Is there a gap in a qutrit chain with the moves 001 ↔ 010 and 020 ↔ 101 ↔ 110?

Each site of an infinite chain has the states |0⟩, |1⟩, |2⟩, and H = Σhᵢ, where hᵢ acts on 3 consecutive sites as P₁ + P₂ + P₃, with orthogonal projectors on
P₁: |001⟩ − |010⟩
P₂: 2|020⟩ − |101⟩ + |110⟩
P₃: |201⟩
Bound Δ, the infimum of the positive spectrum over all finite defects and domain walls between zero-energy states.

All bounds are rounded outwards (lower ones down, upper ones up).

The moves conserve the count N(1) + 2N(2). Up to period 3, the repeating patterns on which no term acts are 0, 1, 2, 12, 021, 022, 112 and 122.

On 4 sites, h₁+h₂ splits the strings on which it acts into connected classes. Those with the lowest nonzero levels are:
0001 0010 0100: [[1,−1,0], [−1,2,−1], [0,−1,1]]/2, eigenvalues 0, 1/2, 3/2
0011 0020 0101 0110 (and 1 more with this spectrum): [[3,0,−3,0], [0,4,−2,2], [−3,−2,4,−1], [0,2,−1,1]]/6, characteristic polynomial x²(12x² − 24x + 11), eigenvalues 0 (×2), (6 − √3)/6, (6 + √3)/6
0012 0102: [[1,−1], [−1,1]]/2, eigenvalues 0, 1
0201 1011 1020 1101 1110: [[10,−2,0,2,0], [−2,1,0,−1,0], [0,0,4,−2,2], [2,−1,−2,2,−1], [0,0,2,−1,1]]/6, eigenvalues 0 (×2), 1/6, 1, 11/6
0202 1012 1102 (and 1 more with this spectrum): [[4,−2,2], [−2,1,−1], [2,−1,1]]/6, eigenvalues 0 (×2), 1
2001 2010: [[1,−1], [−1,3]]/2, characteristic polynomial 2x² − 4x + 1, eigenvalues (2 − √2)/2, (2 + √2)/2

On 5 sites, h₁+h₂+h₃ has these lowest classes:
00111 00120 00201 01011 01020 01101 01110: [[3,0,0,−3,0,0,0], [0,3,0,0,−3,0,0], [0,0,10,−2,0,2,0], [−3,0,−2,4,0,−1,0], [0,−3,0,0,7,−2,2], [0,0,2,−1,−2,2,−1], [0,0,0,0,2,−1,1]]/6, characteristic polynomial x²(x − 1)(6x² − 10x + 1)(6x² − 14x + 5), eigenvalues 0 (×2), (5 − √19)/6, (7 − √19)/6, 1, (5 + √19)/6, …
the 10 strings connected to 02001: characteristic polynomial x²(1296x⁸ − 10368x⁷ + 33264x⁶ − 55368x⁵ + 51220x⁴ − 25890x³ + 6400x² − 565x + 13), eigenvalues 0 (×2), 0.0351, 0.106, 0.666, 0.734, …
the 11 strings connected to 02011: characteristic polynomial x⁴(x − 1)(972x⁶ − 5832x⁵ + 12690x⁴ − 11880x³ + 4437x² − 666x + 31), eigenvalues 0 (×4), 0.0835, 0.234, 0.281, 1, …
20001 20010 20100: [[1,−1,0], [−1,2,−1], [0,−1,3]]/2, characteristic polynomial (x − 1)(4x² − 8x + 1), eigenvalues (2 − √3)/2, 1, (2 + √3)/2

Lower bounds. Let εₘ be the least nonzero level of m consecutive terms with open ends. Terms more than 2 apart commute, so their products are ≥ 0, and ‖h‖ ≤ 1. Squaring the block and adding its translates, as Knabe did, then gives Δ ≥ (mεₘ − 2²)/(m − 2), which no length below makes positive. A semidefinite program also looks for a γ for which H² − γH splits into positive m-term pieces and positive distant products, so Δ ≥ γ.
m | largest matrix | εₘ ≥ | in the class of | unknowns in the program | γ | seconds
3 | 11 | 0.0351 | 02001 | 25 | fails (≈ −0.83) | 0.07
4 | 26 | 0.0133 | 020011 | 183 | fails (≈ −0.50) | 0.2
5 | 61 | 0.00673 | 0200111 | – | not run | 0.1
6 | 143 | 0.00373 | 02001111 | – | not run | 0.4

Upper bounds. H maps a finite defect in such patterns only to other shapes and positions of it, and any positive level among these is at least Δ (z is the Bloch phase per step, tried at ±1). A search of hundreds of defects for low levels gave these examples:
- …222 020 222…, …222 101 222… and …222 110 222… form a closed class, which stays in place. On it 6H = [[4,−2,2], [−2,1,−1], [2,−1,1]]. Here there are 2 zero modes, and the next level is 1.
- …222 001 222… and …222 010 222… form a closed class, which stays in place. On it 2H = [[1,−1], [−1,3]]. Here the lowest level is (2 − √2)/2 ≤ 0.2929.
- …000 1 000… only hops, in steps of 1. On it 2H = 2 − z − z⁻¹. Its rank is 0 at z = 1 but 1 at z = −1. So a band rises continuously from zero, as about 0.50 times the squared change in wave number.

Hence Δ = 0, and no block of any length could give a positive bound.